Casimir bounds for Ni₉ as a 9-site fragment of the face-centred cubic lattice

All 9 sites are Ni²⁺ (s = 1). H = Σ J Sᵢ·Sⱼ over 17 bonds (model values, cm⁻¹):
J = 10 on 1–2, 1–5, 2–3, 2–4, 2–5, 2–7, 3–5, 3–6, 3–7, 3–8, 4–7, 5–6, 5–7, 6–8, 6–9, 7–8, 8–9
Bound E₀, the lowest of its 19,683 energies, by splitting H into solvable pieces.

Bounds are rounded outwards (lower ones down, upper ones up). Gaps, the slack and its shares come from the printed numbers.

If H is a sum of pieces, E₀ is at least the sum of their lowest eigenvalues. S(A) sums the spins on the sites A, so S(A)² = Σ s(s+1) + 2Σ Sᵢ·Sⱼ. Two such spins of sizes a and b, coupled to c (written a ⊗ b → c), have S(A)·S(B) = [c(c+1) − a(a+1) − b(b+1)]/2. Images are under (1 4)(5 7)(6 8).

Minimizing each bond, E₀ ≥ −17×10×1×(1 + 1) = −340. That would need S₂·S(1,3,4,5,7) = −5×2 = −10, below its minimum −6.

A star is a site with some of its neighbours. A linear program shares the couplings among stars:
  5 S₂·S(1,3,4,5,7) ≥ −5×1×(5 + 1) = −30
  5 S₃·S(2,5,6,7,8) ≥ −5×1×(5 + 1) = −30
  5 S₅·S(1,2,3,6,7) ≥ −5×1×(5 + 1) = −30; likewise S₇·S(2,3,4,5,8)
  5 S₆·S(3,5,8,9) ≥ −5×1×(4 + 1) = −25; likewise S₈·S(3,6,7,9)
  5 S₁·S(2,5) ≥ −5×1×(2 + 1) = −15; likewise S₄·S(2,7)
  5 S₉·S(6,8) ≥ −5×1×(2 + 1) = −15
Pairs in several pieces get their full J: 2×5 = 10 on 1–2, 1–5, 2–3, 2–5, 3–5, 3–6, 5–6, 5–7, 6–8, 6–9 (and pairs equivalent by symmetry). So E₀ ≥ −30 − 30 − 2×30 − 2×25 − 2×15 − 15 = −215. No weights do better: ⟨Sᵢ·Sⱼ⟩ = −1.25 on 1–2, 2–4, 3–6, 3–8, 5–6, 7–8; −1.75 on 1–5, 4–7; −1.5 on 2–3, 6–9, 8–9; −1 on 2–5, 2–7, 3–5, 3–7, 5–7, 6–8 obeys all such inequalities at this energy. But it makes S(2,3,5,7)² = 8 + 2×(−1.5 − 5×1) = −5, below its minimum 0.

Adding triangles and tetrahedra:
  (10/3) S₂·S(1,3,4) ≥ −(10/3)×1×(3 + 1) = −40/3
  (5/3) S(2,3,5,7)² ≥ 0
  (10/3) S₃·S(2,6,8) ≥ −(10/3)×1×(3 + 1) = −40/3
  (10/3) S₅·S(1,6,7) ≥ −(10/3)×1×(3 + 1) = −40/3; likewise S₇·S(4,5,8)
  (10/3) S(1,2,5)² ≥ 0; likewise S(2,4,7)²
  (10/3) S(3,5,6)² ≥ 0; likewise S(3,7,8)²
  5 S(6,8,9)² ≥ 0
Pairs in several pieces get their full J: 20/3 + 10/3 = 10 on 1–2, 1–5, 2–5, 3–5, 3–6, 5–6; 3×10/3 = 10 on 2–3, 5–7 (and pairs equivalent by symmetry). Subtract the squares' s(s+1) terms, (185/3)×2 = 370/3. So E₀ ≥ −40/3 − 40/3 − 2×40/3 − 370/3 = −530/3. Bicliques such as S(2,5)·S(1,3,7) gain nothing.

Any state's mean energy bounds E₀ from above. A collinear state with 2, 6, 7 down frustrates 1–5, 2–7, 3–5, 3–8, 8–9 and gives −12×10 + 5×10 = −70. In a coupled state Sᵢ acts as gᵢS(A) (projection theorem), with g = 1 at first. Joining A to B adds the energy K times the product S(A)·S(B), where K = Σ J gᵢgⱼ over the bonds between them:
  Align S(3,4) to 2: g = 1/2.
  Align S(6,7) to 2: g = 1/2.
  S₂ with S(3,4), 1 ⊗ 2 → 1: product (2 − 2 − 6)/2 = −3, K = 2×10×(1/2) = 10, energy −30; g scales by (2 − 3)/2 = −1/2 and 3/2.
  S₈ with S₉, 1 ⊗ 1 → 1: product (2 − 2 − 2)/2 = −1, K = 10, energy −10; g scales by 1/2 and 1/2.
  S₅ with S(8,9), 1 ⊗ 1 → 2: product (6 − 2 − 2)/2 = 1, K = 0, energy 0; g scales by 1/2 and 1/2.
  S(2,3,4) with S(6,7), 1 ⊗ 2 → 1: product (2 − 2 − 6)/2 = −3, K = 10×(−1/2)×(1/2) + 3×10×(1/2)×(3/4) = 8.75, energy −26.25; g scales by (2 − 3)/2 = −1/2 and 3/2.
  S₁ with S(2,3,4,6,7), 1 ⊗ 1 → 2: product (6 − 2 − 2)/2 = 1, K = 10×(1/4) = 2.5, energy 2.5; g scales by 1/2 and 1/2.
  S(1,2,3,4,6,7) with S(5,8,9), 2 ⊗ 2 → 0: product (0 − 6 − 6)/2 = −6, K = 10×(1/2)×(1/2) + 10×(1/8)×(1/2) + 10×(−3/16)×(1/2) + 10×(−3/16)×(1/4) + 2×10×(3/8)×(1/2) + 3×10×(1/4)×(3/8) = 265/32, energy −49.6875.
So E₀ ≤ −30 − 10 − 26.25 + 2.5 − 49.6875 = −113.4375, with S = 0.

method | certified E₀ | relative gap to −127.01
17 bonds | ≥ −340.00 | 168%
+ 129 stars | ≥ −215.00 | 69%
+ 11 triangles and tetrahedra | ≥ −176.67 | 39%
+ 21 bicliques | ≥ −176.67 | 39%
+ mixtures of S(A)², S(B)², S(A)·S(B) (0.3 s) | ≥ −138.02 | 8.7%
SDP, ⟨O†O⟩ ≥ 0 for O linear in the spins (21 moments, <0.1 s) | ≥ −182.25 | 43%
SDP, O quadratic (372 moments, 0.2 s) | ≥ −131.28 | 3.4%
collinear | ≤ −70.00 | 45%
coupled | ≤ −113.43 | 11%
diagonalization (blocks ≤ 750, 0.6 s) | −127.02 to −127.01 | 0

Uncertified ⟨Sᵢ·Sⱼ⟩, averaged over images, in the ground state (coupled state in brackets): −1.044 (−0.625) on 1–2, −1.091 (−1.313) on 1–5, −1.249 (−1.500) on 2–3, 0.058 (0.188) on 2–5, −0.144 (−0.281) on 3–5, −0.814 (−0.422) on 3–6, −0.970 (−0.844) on 5–6, −1.193 (−1.125) on 5–7, −0.283 (−0.563) on 6–8, −0.985 (−0.781) on 6–9. The last split's slack, −127.01 + 176.67 = 49.66, divides among its pieces by how far their means in that state (from unrounded correlations) exceed their minima:
piece | mean | minimum | share with images
(10/3) S(3,5,6)² | 7.2 | 0 | 29%
(10/3) S(1,2,5)² | 6.2 | 0 | 25%
5 S(6,8,9)² | 7.5 | 0 | 15%
(10/3) S₅·S(1,6,7) | −10.8 | −40/3 | 10%
(5/3) S(2,3,5,7)² | 4.6 | 0 | 9%
(10/3) S₃·S(2,6,8) | −9.6 | −40/3 | 8%
(10/3) S₂·S(1,3,4) | −11.1 | −40/3 | 4%

Diagonalization finds S = 1 for the ground state, not the coupled state's 0. It puts other total spins, led by 0, above −125.08, so at least 1.93 cm⁻¹ higher.